Several small T2′ blocks in place of one large one

Example 1: BeCl at 4.35 Å (doublet), in cc-pVDZ

BeCl, with its nuclei 4.35 Å apart along z. We keep 9 electrons in 26 localized ROHF/cc-pVDZ orbitals of the doublet, and freeze 12 core electrons. Filled in Hartree–Fock: 1 = s(Be), 2 = s(Cl), 3 = px(Cl), 4 = py(Cl). Half filled: 5 = pz(Cl). Empty: 6 = px(Be), 7 = py(Be), 8 = pz(Be). Outer (empty, and beyond the valence shells): 9–17 = s, px, py, pz, dxy, dyz, dz², dxz, dx²−y² on Be; 18–26 = s, px, py, pz, dxy, dyz, dz², dxz, dx²−y² on Cl.

H is the Hamiltonian in these orbitals, defined by its integrals rounded to doubles, and E₀ is its lowest doublet energy, in this finite basis and not the continuum. Energies are in millihartree, measured from the Hartree–Fock energy, rounded to −474.03955 hartree. Hartree–Fock means the solution that our iterations reach, which need not be the lowest. Bounds are proved, rounding errors included, and other numbers are only computed. The bounds are rounded outwards, and the windows between them come from the printed numbers. A solve can stop short of its optimum, usually by under 0.1 millihartree, so two solves of the same program can differ slightly.

A lower bound L comes from a semidefinite program that writes H − L as a sum of squares, plus terms that vanish at this electron number and spin. The P, Q and G conditions supply the squares O†O in which O is a sum of terms a_p a_q (P), of terms a†_p a†_q (Q), or of terms a†_p a_q and a constant (G). The T2′ condition supplies (C + u)†(C + u) + (C + v)(C + v)†, whose three-body parts cancel. Here C is a sum of cubic terms a†_p a_q a_r, and u and v are sums of single annihilators. We take the state with S_z = S, and use the terms of T2′ that change S_z by ½. The dual program minimizes the energy over one- and two-electron density matrices that give the vanishing terms a zero mean and no allowed square a negative one. No real state need have these relaxed density matrices. A square's mean is a quadratic form in its coefficients, so each condition says that this form's matrix has no negative eigenvalue. To write it, we normal-order the terms with respect to Hartree–Fock, and count distinct products of spin-orbital operators as orthonormal.

An upper bound comes from a trial state, for which we try two or more choices of orbitals and starting point, suggested by a rough solve with T2′, and keep the most promising. Apart from the bound, we compute the state's second-order perturbation correction, from a random sample of its terms if there are too many to sum.

A selected-CI trial state of about 1 million determinants in natural orbitals gives E₀ ≤ −176.9, and second-order perturbation theory would lower its energy by less than 0.01. P, Q and G give E₀ ≥ −229.6, so the window between the bounds is 52.7 wide.

The whole T2′ matrix has rows for 26³ = 17576 index triples pqr. It gives E₀ ≥ −180.1, a window of 3.2. Diagonalizing a matrix costs the cube of its size, so it can be cheaper to impose positivity on several smaller blocks of it, which may overlap. Each C then holds the triples of one block, with u and v ranging over all orbitals. We count the cost as the sum of the cubes of the blocks' sizes, relative to 17576³. Some blocks are built from these groups of orbitals. A group's change in occupation is the sum of |occupation − Hartree–Fock occupation| over its orbitals.
group | orbitals | change in occupation in the trial state
s(Be) | 1 | 0.185
filled(Cl) | 2–4 | 0.094
pz(Cl) | 5 | 0.004
empty(Be) | 6–8 | 0.180
outer s | 9, 18 | 0.009
outer p | 10–12, 19–21 | 0.026
outer d | 13–17, 22–26 | 0.067

We first compare some ways to form the blocks. For each block we give its number of triples, and its lowest eigenvalue at the relaxed density matrices of P, Q and G. Eigenvalues are in thousandths. A negative eigenvalue is a violation, and any above −0.05 is shown as 0. In a pattern such as o†oe, the letters say whether p, q and r are occupied (o) or empty (e) in Hartree–Fock, with q and r in either order, and ∗ is any orbital.

(a) One block for each group, holding the triples with any index in that group.
s(Be): 1951, −13.7; filled(Cl): 5409, −29.2; pz(Cl): 1951, −8.5; empty(Be): 5409, −13.3; outer s: 3752, −2.5; outer p: 9576, −3.9; outer d: 13480, −19.8.
The cost is 0.68, and E₀ ≥ −190.9, a window of 14.0.

(b) One block for each group, holding the triples with at least two indices in that group.
s(Be): 76, −0.2; filled(Cl): 648, −8.5; pz(Cl): 76, −3.7; empty(Be): 648, −12.6; outer s: 296, 0; outer p: 2376, −0.4; outer d: 5800, −4.9.
The cost is 0.039, and E₀ ≥ −220.9, a window of 44.0.

(c) One block for each group, holding the triples with p and at least one of q and r in that group.
s(Be): 51, 0; filled(Cl): 441, −8.2; pz(Cl): 51, 0; empty(Be): 441, −12.6; outer s: 200, 0; outer p: 1656, 0; outer d: 4200, −3.2.
The cost is 0.015, and E₀ ≥ −224.6, a window of 47.7.

(d) One block for each group, holding the triples with both q and r in that group.
s(Be): 26, 0; filled(Cl): 234, −7.1; pz(Cl): 26, 0; empty(Be): 234, 0; outer s: 104, 0; outer p: 936, 0; outer d: 2600, −0.4.
The cost is 0.0034, and E₀ ≥ −227.4, a window of 50.5.

(e) One block for each group, holding the triples with one of q and r in that group and the other occupied.
s(Be): 234, −9.4; filled(Cl): 546, −10.6; pz(Cl): 234, −5.3; empty(Be): 780, −12.7; outer s: 520, −0.6; outer p: 1560, −0.4; outer d: 2600, −9.2.
The cost is 0.0041, and E₀ ≥ −211.0, a window of 34.1.

(f) One block for occupied p and one for empty p.
o†∗∗: 3380, −32.1; e†∗∗: 14196, −13.4.
The cost is 0.53, and E₀ ≥ −197.7, a window of 20.8.

Of those with at least four blocks and a cost under 0.2, (e) is the best, so we start from it and merge blocks. Each round tries several pairs, and keeps the merger that gains most. The tables give the merged block's lowest and fifth-lowest eigenvalues, at the relaxed density matrices before the merger. A round's candidates are the mergers that keep the cost under 0.8. If there are more than ten, we find the five lowest eigenvalues for each, and try the seven with the lowest sum and three others at random. We stop once we have 96% of the whole matrix's gain, or when a round has fewer than two candidates.

Round 1, with the blocks B1 = s(Be), B2 = filled(Cl), B3 = pz(Cl), B4 = empty(Be), B5 = outer s, B6 = outer p and B7 = outer d. We try 10 of the 21 candidates.
merger | triples | lowest eigenvalue | fifth
B1+B3 | 416 | −0.8 | −0.1
B1+B4 | 1014 | −5.0 | −2.4
B2+B3 | 624 | −3.3 | −3.0
B2+B4 | 1326 | −1.9 | −1.3
B2+B6 | 2106 | −2.1 | −1.7
B2+B7 | 3146 | −6.5 | −3.3
B3+B7 | 2834 | −4.3 | −2.1
B4+B7 | 3380 | −2.5 | −0.9
B5+B7 | 3120 | −2.8 | −0.7
B6+B7 | 4160 | −4.8 | −1.8
Gains (here and below, from the unrounded bounds), largest first: B2+B3 9.6, B2+B7 8.3, B6+B7 3.6, B3+B7 2.7, B2+B6 2.1, B5+B7 1.6, B2+B4 0.30, B4+B7 0.19, B1+B4 0.17, B1+B3 0.03.
With B2+B3 the cost is 0.0041, and E₀ ≥ −201.4, a window of 24.5.

Round 2, with the blocks B1 = s(Be), B2 = filled(Cl) + pz(Cl), B3 = empty(Be), B4 = outer s, B5 = outer p and B6 = outer d. We try 10 of the 15 candidates.
merger | triples | lowest eigenvalue | fifth
B1+B2 | 650 | −1.4 | −0.1
B1+B3 | 1014 | −5.3 | −4.1
B1+B6 | 2834 | −2.5 | −1.1
B2+B3 | 1404 | −2.4 | −1.8
B2+B4 | 1144 | −1.3 | −1.1
B2+B5 | 2184 | −2.0 | −1.7
B2+B6 | 3224 | −6.7 | −4.2
B3+B5 | 2340 | −0.8 | −0.3
B3+B6 | 3380 | −2.7 | −1.1
B5+B6 | 4160 | −4.9 | −2.5
Gains, largest first: B2+B6 7.6, B5+B6 2.8, B2+B5 2.1, B2+B4 0.80, B1+B6 0.40, B2+B3 0.35, B3+B6 0.20, B1+B3 0.19, B1+B2 0.05, B3+B5 0.05.
With B2+B6 the cost is 0.0070, and E₀ ≥ −193.8, a window of 16.9.

Round 3, with the blocks B1 = s(Be), B2 = filled(Cl) + pz(Cl) + outer d, B3 = empty(Be), B4 = outer s and B5 = outer p.
merger | triples | lowest eigenvalue | fifth
B1+B2 | 3250 | −1.6 | −0.3
B1+B3 | 1014 | −3.0 | −0.8
B1+B4 | 754 | −0.6 | −0.3
B1+B5 | 1794 | −1.1 | −0.3
B2+B3 | 4004 | −3.2 | −1.3
B2+B4 | 3744 | −3.0 | −0.5
B2+B5 | 4784 | −3.7 | −2.8
B3+B4 | 1300 | −0.6 | −0.3
B3+B5 | 2340 | −1.0 | −0.4
B4+B5 | 2080 | −0.5 | −0.2
Gains, largest first: B2+B5 5.4, B2+B4 2.7, B2+B3 0.59, B1+B3 0.13, B1+B2 0.07, B3+B5 0.05, B1+B5 0.03, B3+B4 0.03, B1+B4 0.02, B4+B5 0.01.
With B2+B5 the cost is 0.020, and E₀ ≥ −188.5, a window of 11.6.

Round 4, with the blocks B1 = s(Be), B2 = filled(Cl) + pz(Cl) + outer p + outer d, B3 = empty(Be) and B4 = outer s.
merger | triples | lowest eigenvalue | fifth
B1+B2 | 4810 | −1.4 | −0.3
B1+B3 | 1014 | −2.8 | −0.7
B1+B4 | 754 | −0.7 | −0.4
B2+B3 | 5564 | −3.6 | −1.8
B2+B4 | 5304 | −2.7 | −1.0
B3+B4 | 1300 | −0.6 | −0.4
Gains, largest first: B2+B4 3.1, B2+B3 0.95, B1+B3 0.20, B1+B2 0.09, B1+B4 0.03, B3+B4 0.03.
With B2+B4 the cost is 0.028, and E₀ ≥ −185.4, a window of 8.5.

Round 5, with the blocks B1 = s(Be), B2 = filled(Cl) + pz(Cl) + outer s + outer p + outer d and B3 = empty(Be).
merger | triples | lowest eigenvalue | fifth
B1+B2 | 5330 | −1.7 | −0.2
B1+B3 | 1014 | −2.4 | −0.4
B2+B3 | 6084 | −3.1 | −1.4
Gains, largest first: B2+B3 0.64, B1+B3 0.19, B1+B2 0.07.
With B2+B3 the cost is 0.041, and E₀ ≥ −184.8, a window of 7.9.

Leaving aside the mergers that we didn't keep, the choices that nothing as cheap beats are, in order of cost, (d), round 1, round 2, round 3, round 4, round 5 and the whole matrix, whose cost is 1.

Example 2: BeGa⁻ at 4.85 Å (triplet), in 6-31G

The definitions and methods carry over from above, with every symbol now referring to this example.

BeGa⁻, with its nuclei 4.85 Å apart along z. We keep 6 electrons in 21 localized ROHF/6-31G orbitals of the triplet, and freeze 30 core electrons. Filled in Hartree–Fock: 1 = s(Be), 2 = s(Ga). Half filled: 3 = px(Ga), 4 = py(Ga). Empty: 5 = px(Be), 6 = py(Be), 7 = pz(Be), 8 = pz(Ga). Outer (empty, and beyond the valence shells): 9–12 = s, px, py, pz on Be; 13–21 = s, px, py, pz, dxy, dyz, dz², dxz, dx²−y² on Ga.

H is the Hamiltonian in these orbitals, defined by its integrals rounded to doubles, and E₀ is its lowest triplet energy, in this finite basis and not the continuum. Energies are in millihartree, measured from the Hartree–Fock energy, rounded to −1937.45278 hartree.

A selected-CI trial state of about 20,000 determinants in natural orbitals gives E₀ ≤ −73.21, and second-order perturbation theory would lower its energy by less than 0.01. P, Q and G give E₀ ≥ −87.68, so the window between the bounds is 14.47 wide.

The whole T2′ matrix has rows for 21³ = 9261 index triples pqr. It gives E₀ ≥ −76.15, a window of 2.94. We count the cost as the sum of the cubes of the blocks' sizes, relative to 9261³. Some blocks are built from these groups of orbitals.
group | orbitals | change in occupation in the trial state
s(Be) | 1 | 0.197
s(Ga) | 2 | 0.065
half-filled(Ga) | 3, 4 | 0.011
empty(Be) | 5–7 | 0.195
pz(Ga) | 8 | 0.035
outer(heavy atoms) | 9–21 | 0.043

(a) One block for each group, holding the triples with p in that group.
s(Be): 441, −22.1; s(Ga): 441, −19.5; half-filled(Ga): 882, −2.4; empty(Be): 1323, −17.6; pz(Ga): 441, 0; outer(heavy atoms): 5733, −2.1.
The cost is 0.24, and E₀ ≥ −85.74, a window of 12.53.

(b) One block for each group, holding the triples with q or r in that group.
s(Be): 861, −10.4; s(Ga): 861, −8.9; half-filled(Ga): 1680, −26.1; empty(Be): 2457, −31.8; pz(Ga): 861, −6.8; outer(heavy atoms): 7917, −2.8.
The cost is 0.65, and E₀ ≥ −81.39, a window of 8.18.

(c) One block for each group, holding the triples with at least two indices in that group.
s(Be): 61, −0.7; s(Ga): 61, −2.5; half-filled(Ga): 236, −12.4; empty(Be): 513, −16.9; pz(Ga): 61, 0; outer(heavy atoms): 6253, −1.0.
The cost is 0.31, and E₀ ≥ −86.21, a window of 13.00.

(d) One block for each group, holding the triples with both q and r in that group.
s(Be): 21, 0; s(Ga): 21, 0; half-filled(Ga): 84, −7.2; empty(Be): 189, −11.2; pz(Ga): 21, 0; outer(heavy atoms): 3549, 0.
The cost is 0.056, and E₀ ≥ −86.88, a window of 13.67.

(e) One block for each group, holding the triples with one of q and r in that group and the other occupied.
s(Be): 147, −0.1; s(Ga): 147, −2.5; half-filled(Ga): 252, −13.8; empty(Be): 504, −17.5; pz(Ga): 168, −1.7; outer(heavy atoms): 2184, −1.6.
The cost is 0.013, and E₀ ≥ −87.41, a window of 14.20.

(f) One block for each pattern of occupied and empty orbitals.
o†oo: 64, −9.3; o†oe: 544, −6.3; o†ee: 1156, −19.8; e†oo: 272, −0.2; e†oe: 2312, −16.1; e†ee: 4913, −7.1.
The cost is 0.17, and E₀ ≥ −86.07, a window of 12.86.

Of those with at least four blocks and a cost under 0.2, (f) is the best, so we start from it and merge blocks.

Round 1, with the blocks B1 = o†oo, B2 = o†oe, B3 = o†ee, B4 = e†oo, B5 = e†oe and B6 = e†ee. We try 10 of the 15 candidates.
merger | triples | lowest eigenvalue | fifth
B1+B2 | 608 | −11.1 | −4.3
B1+B3 | 1220 | −20.5 | −2.2
B1+B4 | 336 | −8.5 | −2.8
B1+B5 | 2376 | −6.6 | −3.9
B2+B3 | 1700 | −22.2 | −4.1
B2+B5 | 2856 | −13.9 | −5.9
B3+B5 | 3468 | −13.9 | −2.1
B4+B5 | 2584 | −5.2 | −3.6
B4+B6 | 5185 | −4.0 | −0.6
B5+B6 | 7225 | −12.4 | −8.3
Gains (here and below, from the unrounded bounds), largest first: B5+B6 1.1, B2+B5 1.1, B3+B5 1.1, B4+B5 1.1, B1+B5 0.91, B2+B3 0.71, B1+B4 0.52, B1+B3 0.49, B1+B2 0.28, B4+B6 0.24.
With B5+B6 the cost is 0.48, and E₀ ≥ −84.92, a window of 11.71.

Round 2, with the blocks B1 = o†oo, B2 = o†oe, B3 = o†ee, B4 = e†oo and B5 = e†oe + e†ee.
merger | triples | lowest eigenvalue | fifth
B1+B2 | 608 | −9.0 | −4.4
B1+B3 | 1220 | −16.9 | −2.2
B1+B4 | 336 | −6.2 | −2.9
B1+B5 | 7289 | −6.9 | −5.4
B2+B3 | 1700 | −19.0 | −3.6
B2+B4 | 816 | −4.7 | −2.7
B2+B5 | 7769 | −18.6 | −6.5
B3+B4 | 1428 | −2.2 | 0
B3+B5 | 8381 | −12.9 | −2.1
B4+B5 | 7497 | −5.7 | −2.5
Gains, largest first: B2+B5 2.3, B3+B5 1.8, B1+B5 1.6, B4+B5 1.1, B2+B3 0.57, B1+B4 0.52, B1+B3 0.45, B1+B2 0.23, B2+B4 0.21, B3+B4 0.13.
With B2+B5 the cost is 0.59, and E₀ ≥ −82.64, a window of 9.43.

Round 3, with the blocks B1 = o†oo, B2 = o†oe + e†oe + e†ee, B3 = o†ee and B4 = e†oo.
merger | triples | lowest eigenvalue | fifth
B1+B2 | 7833 | −7.6 | −4.1
B1+B3 | 1220 | −12.9 | −1.9
B1+B4 | 336 | −3.4 | −1.1
B2+B4 | 8041 | −9.0 | −6.8
B3+B4 | 1428 | −1.5 | 0
Gains, largest first: B2+B4 2.9, B1+B2 1.4, B1+B3 0.46, B1+B4 0.46, B3+B4 0.08.
With B2+B4 the cost is 0.66, and E₀ ≥ −79.76, a window of 6.55.

Round 4, with the blocks B1 = o†oo, B2 = o†oe + e†oo + e†oe + e†ee and B3 = o†ee.
merger | triples | lowest eigenvalue | fifth
B1+B2 | 8105 | −6.2 | −5.0
B1+B3 | 1220 | −1.7 | 0
Gains, largest first: B1+B2 1.9, B1+B3 0.03.
With B1+B2 the cost is 0.67, and E₀ ≥ −77.86, a window of 4.65.

Leaving aside the mergers that we didn't keep, the choices that nothing as cheap beats are, in order of cost, (e), (d), (f), (a), round 1, round 2, (b), round 3, round 4 and the whole matrix, whose cost is 1.

Example 3: F₂²⁺ at 1.22 Å (triplet), in 6-31+G

The definitions and methods carry over from above, with every symbol now referring to this example.

F₂²⁺, with its nuclei 1.22 Å apart along z. We keep 12 electrons in 24 localized ROHF/6-31+G orbitals of the triplet, and freeze 4 core electrons. Filled in Hartree–Fock: 1 = s(F1), 2 = p(F1), 3 = σ(F1–F2), 4 = s(F2), 5 = p(F2). Half filled: 6 = p′(F1), 7 = p′(F2). Empty: 8 = σ*(F1–F2). Outer (empty, and beyond the valence shells): 9–16 = s, s′, px, py, pz, px′, py′, pz′ on F1; 17–24 = s, s′, px, py, pz, px′, py′, pz′ on F2.

H is the Hamiltonian in these orbitals, defined by its integrals rounded to doubles, and E₀ is its lowest triplet energy, in this finite basis and not the continuum. Energies are in millihartree, measured from the Hartree–Fock energy, rounded to −197.00457 hartree.

A selected-CI trial state of about 500,000 determinants in natural orbitals gives E₀ ≤ −288.1, and second-order perturbation theory would lower its energy by 0.12. P, Q and G give E₀ ≥ −330.7, so the window between the bounds is 42.6 wide.

The whole T2′ matrix has rows for 24³ = 13824 index triples pqr. It gives E₀ ≥ −290.6, a window of 2.5. We count the cost as the sum of the cubes of the blocks' sizes, relative to 13824³. Some blocks are built from these groups of orbitals.
group | orbitals | change in occupation in the trial state
filled(F1) | 1, 2 | 0.309
σ(F1–F2) | 3, 8 | 0.174
filled(F2) | 4, 5 | 0.309
p′(F1) | 6 | 0.272
p′(F2) | 7 | 0.272
outer s | 9, 10, 17, 18 | 0.013
outer p | 11–16, 19–24 | 0.046

(a) One block for each group, holding the triples with p in that group.
filled(F1): 1152, −1.8; σ(F1–F2): 1152, −3.6; filled(F2): 1152, −1.8; p′(F1): 576, −0.2; p′(F2): 576, −0.2; outer s: 2304, −0.6; outer p: 6912, −1.4.
The cost is 0.13, and E₀ ≥ −327.8, a window of 39.7.

(b) One block for each group, holding the triples with p and at least one of q and r in that group.
filled(F1): 184, −0.7; σ(F1–F2): 184, −0.1; filled(F2): 184, −0.7; p′(F1): 47, 0; p′(F2): 47, 0; outer s: 704, 0; outer p: 5184, −0.4.
The cost is 0.053, and E₀ ≥ −330.6, a window of 42.5.

(c) One block for each group, holding the triples with one of q and r in that group and the other occupied.
filled(F1): 576, −6.1; σ(F1–F2): 648, −5.8; filled(F2): 576, −6.1; p′(F1): 312, −1.4; p′(F2): 312, −1.4; outer s: 1344, −0.5; outer p: 4032, −1.3.
The cost is 0.026, and E₀ ≥ −324.3, a window of 36.2.

(d) One block for each pattern of occupied and empty orbitals.
o†oo: 343, −2.2; o†oe: 1666, −2.3; o†ee: 2023, −2.0; e†oo: 833, −1.7; e†oe: 4046, −1.8; e†ee: 4913, 0.
The cost is 0.075, and E₀ ≥ −324.6, a window of 36.5.

(e) One block for occupied p and one for empty p.
o†∗∗: 4032, −11.5; e†∗∗: 9792, −3.0.
The cost is 0.38, and E₀ ≥ −305.3, a window of 17.2.

Of those with at least four blocks and a cost under 0.2, (c) is the best, so we start from it and merge blocks.

Round 1, with the blocks B1 = filled(F1), B2 = σ(F1–F2), B3 = filled(F2), B4 = p′(F1), B5 = p′(F2), B6 = outer s and B7 = outer p. We try 10 of the 21 candidates.
merger | triples | lowest eigenvalue | fifth
B1+B2 | 1128 | −4.0 | −1.9
B1+B3 | 960 | −3.4 | −1.2
B1+B5 | 792 | −4.8 | −0.9
B1+B7 | 4608 | −2.7 | −1.8
B2+B3 | 1128 | −4.0 | −1.9
B2+B7 | 4680 | −2.9 | −2.2
B3+B4 | 792 | −4.8 | −0.8
B3+B5 | 792 | −2.3 | −1.0
B3+B7 | 4608 | −2.8 | −1.8
B4+B7 | 4344 | −1.6 | −1.3
Gains (here and below, from the unrounded bounds), largest first: B2+B7 7.3, B1+B7 4.6, B3+B7 4.6, B1+B2 4.4, B2+B3 4.4, B1+B3 3.1, B4+B7 2.1, B3+B5 2.0, B1+B5 1.7, B3+B4 1.7.
With B2+B7 the cost is 0.040, and E₀ ≥ −317.0, a window of 28.9.

Round 2, with the blocks B1 = filled(F1), B2 = σ(F1–F2) + outer p, B3 = filled(F2), B4 = p′(F1), B5 = p′(F2) and B6 = outer s. We try 10 of the 15 candidates.
merger | triples | lowest eigenvalue | fifth
B1+B2 | 5160 | −3.2 | −2.2
B1+B3 | 960 | −1.8 | −1.0
B1+B5 | 792 | −2.0 | −0.4
B1+B6 | 1920 | −1.7 | −0.8
B2+B3 | 5160 | −3.2 | −2.2
B2+B4 | 4944 | −2.1 | −1.5
B2+B5 | 4944 | −2.1 | −1.5
B2+B6 | 6024 | −3.0 | −1.6
B3+B4 | 792 | −2.0 | −0.4
B3+B6 | 1920 | −1.7 | −0.8
Gains, largest first: B2+B6 7.4, B1+B2 7.0, B2+B3 7.0, B2+B4 3.1, B2+B5 3.1, B1+B3 2.2, B1+B6 1.4, B3+B6 1.4, B1+B5 1.2, B3+B4 1.2.
With B2+B6 the cost is 0.083, and E₀ ≥ −309.6, a window of 21.5.

Round 3, with the blocks B1 = filled(F1), B2 = σ(F1–F2) + outer s + outer p, B3 = filled(F2), B4 = p′(F1) and B5 = p′(F2).
merger | triples | lowest eigenvalue | fifth
B1+B2 | 6504 | −2.8 | −1.8
B1+B3 | 960 | −1.1 | −0.5
B1+B4 | 792 | −0.9 | −0.4
B1+B5 | 792 | −1.1 | −0.2
B2+B3 | 6504 | −2.8 | −1.8
B2+B4 | 6288 | −2.2 | −1.4
B2+B5 | 6288 | −2.2 | −1.4
B3+B4 | 792 | −1.1 | −0.2
B3+B5 | 792 | −0.9 | −0.4
B4+B5 | 576 | −0.4 | −0.1
Gains, largest first: B2+B3 6.4, B1+B2 6.4, B2+B4 3.3, B2+B5 3.3, B1+B3 1.3, B1+B4 1.1, B3+B5 1.1, B1+B5 0.88, B3+B4 0.88, B4+B5 0.05.
With B2+B3 the cost is 0.10, and E₀ ≥ −303.2, a window of 15.1.

Round 4, with the blocks B1 = filled(F1), B2 = σ(F1–F2) + filled(F2) + outer s + outer p, B3 = p′(F1) and B4 = p′(F2).
merger | triples | lowest eigenvalue | fifth
B1+B2 | 6792 | −2.4 | −1.2
B1+B3 | 792 | −0.5 | −0.3
B1+B4 | 792 | −0.7 | −0.1
B2+B3 | 6672 | −1.3 | −0.7
B2+B4 | 6672 | −1.7 | −0.9
B3+B4 | 576 | −0.1 | 0
Gains, largest first: B1+B2 5.9, B2+B4 3.1, B2+B3 2.2, B1+B3 1.0, B1+B4 0.65, B3+B4 0.04.
With B1+B2 the cost is 0.12, and E₀ ≥ −297.3, a window of 9.2.

Round 5, with the blocks B1 = filled(F1) + σ(F1–F2) + filled(F2) + outer s + outer p, B2 = p′(F1) and B3 = p′(F2).
merger | triples | lowest eigenvalue | fifth
B1+B2 | 6864 | −1.0 | −0.3
B1+B3 | 6864 | −1.0 | −0.3
B2+B3 | 576 | −0.1 | 0
Gains, largest first: B1+B2 1.6, B1+B3 1.6, B2+B3 0.04.
With B1+B2 the cost is 0.12, and E₀ ≥ −295.7, a window of 7.6.

Leaving aside the mergers that we didn't keep, the choices that nothing as cheap beats are, in order of cost, (c), round 1, round 2, round 3, round 5 and the whole matrix, whose cost is 1.